Exact dimer ground states of a spin-(3/2, 3/2, ½, ½) chain with two dimers per cell

Each cell n ∈ ℤ has spins aₙ, bₙ, cₙ and dₙ of lengths 3/2, 3/2, ½ and ½ (ħ = 1), in that order. With Tₙ = aₙ + bₙ and Uₙ = cₙ + dₙ,

H = D + λV, D = Σₙ [0.5 Tₙ² + 0.5 Uₙ²], V = Σₙ [dₙ·Tₙ₊₁ + bₙ·Uₙ + 2 aₙ₊₁·Uₙ].

Singlets on these dimers have energy 0. Bracket the range −λ₋ ≤ λ ≤ λ₊ in which no state is lower.

Bounds are rounded outwards (lower ones down, upper ones up), but values after ≈ are rounded to the nearest. Percentages come from the printed bounds.

If C is a spin, or a sum of spins, outside a dimer of total spin T, and has length at most ℓ, then −r T²/2 ≤ C·T ≤ ℓ T²/2, with r = 1 for ℓ = ½ and ℓ + 1 otherwise, the triplet being the worst case. H ≥ 0 as long as each dimer's term in D pays for its terms in λV.

For λ > 0, the terms of V, grouped by dimer, obey dₙ₋₁·Tₙ ≥ −Tₙ²/2 and (bₙ + aₙ₊₁)·Uₙ + aₙ₊₁·Uₙ ≥ −(4 + 5/2) Uₙ²/2, so λ₊ ≥ 2/13. H is also the sum of the translates of

0.5 T₂² + 0.5 U₁² + λ[d₁·T₂ + b₁·U₁ + 2 a₂·U₁],

which on b₁…b₂ first turns negative at |λ| = 0.2309 for total spin ½, 0.2789 for 3/2, 0.4118 for 5/2 and 0.7969 for 7/2 (and no sooner for any other), so λ₊ ≥ 0.23.

Any state with ⟨λV⟩ < 0 wins once |λ| > ⟨D⟩/|⟨V⟩|. Trial states that gained little or nothing are left out. As a product state that repeats every two cells, couple d₁ + b₂ (spin 2) with a₂ to total spin ½, pointing down, so that ⟨d₁·a₂⟩ = −9/8, ⟨a₂·b₂⟩ = −27/8, ⟨dᶻ₁⟩ = −1/4, ⟨bᶻ₂⟩ = −3/4 and ⟨aᶻ₂⟩ = 1/2; likewise d₂ + b₃ with a₃, pointing up; point c₂ up and c₁ down. Per cell this has ⟨D⟩ = 5/4 and ⟨V⟩ = −59/16, so λ₊ ≤ 20/59 ≈ 0.3390. The best state of a finite run, with singlets elsewhere, gives λ₊ ≤ 0.3084 on a₁…b₂ (total spin 1) and 0.2931 on c₁…b₃ (0). Matrix-product states of bond dimension χ give λ₊ ≤ 1.5750/5.7036 ≤ 0.2762 (χ = 4), 1.4698/5.5265 ≤ 0.266 (χ = 8) and 1.4533/5.4802 ≤ 0.2652 (χ = 16). Sharing each term among its copies in a cluster, equally or optimally, gives these lower bounds on λ₊:

best cluster tried of each length | equal shares | optimized | short of 0.2652 by | time
b₁…b₂ | 0.230 | 0.230 | 13% | 0.02 s
a₁…b₂ | 0.243 | 0.253 | 4.6% | 0.05 s
d₁…b₃ | 0.249 | 0.253 | 4.6% | 0.2 s
c₁…b₃ | 0.243 | 0.253 | 4.6% | 0.6 s
d₁…d₃ | 0.174 | 0.2556 | 3.6% | 4 s

So 0.2556 ≤ λ₊ ≤ 0.2652. The lower bound comes from the row d₁…d₃, and the upper from the state with χ = 16, by separate certificates that are not printed.

For λ < 0, the terms of −V, grouped by dimer, obey −dₙ₋₁·Tₙ ≥ −(1/2) Tₙ²/2 and −(bₙ + aₙ₊₁)·Uₙ − aₙ₊₁·Uₙ ≥ −(3 + 3/2) Uₙ²/2, so λ₋ ≥ 2/9. H is also the sum of the translates of

0.5 T₂² + 0.5 U₁² + λ[d₁·T₂ + b₁·U₁ + 2 a₂·U₁],

which on b₁…b₂ first turns negative at |λ| = 0.6015 for total spin 3/2, 0.3225 for 5/2, 0.5136 for 7/2 and 0.8089 for 9/2 (and no sooner for any other), so λ₋ ≥ 0.322.

As a product state that repeats every two cells, couple c₁ + a₂ (spin 2) with b₂ to total spin ½, pointing down, so that ⟨c₁·b₂⟩ = −9/8, ⟨a₂·b₂⟩ = −27/8, ⟨cᶻ₁⟩ = −1/4, ⟨aᶻ₂⟩ = −3/4 and ⟨bᶻ₂⟩ = 1/2; likewise c₂ + a₃ with b₃, pointing up; point d₂ up and d₁ down. Per cell this has ⟨D⟩ = 5/4 and ⟨V⟩ = 11/4, so λ₋ ≤ 5/11 ≈ 0.4545. Finite runs give λ₋ ≤ 0.4022 on a₁…b₂ (total spin 1) and 0.3967 on c₁…b₃ (1). Matrix-product states give λ₋ ≤ 1.4194/3.8686 ≤ 0.367 (χ = 4), 1.3279/3.7173 ≤ 0.3573 (χ = 8), 1.3111/3.6831 ≤ 0.356 (χ = 16) and 1.3040/3.6704 ≤ 0.3553 (χ = 32). Clusters give these lower bounds on λ₋:

best cluster tried of each length | equal shares | optimized | short of 0.3553 by | time
b₁…b₂ | 0.322 | 0.322 | 9.4% | 0.04 s
a₁…b₂ | 0.332 | 0.336 | 5.4% | 0.08 s
c₁…a₃ | 0.253 | 0.339 | 4.6% | 0.09 s
c₁…b₃ | 0.303 | 0.339 | 4.6% | 1 s
c₁…c₃ | 0.303 | 0.339 | 4.6% | 5 s

So 0.339 ≤ λ₋ ≤ 0.3553. The lower bound comes from the row c₁…a₃, and the upper from the state with χ = 32, by separate certificates that are not printed.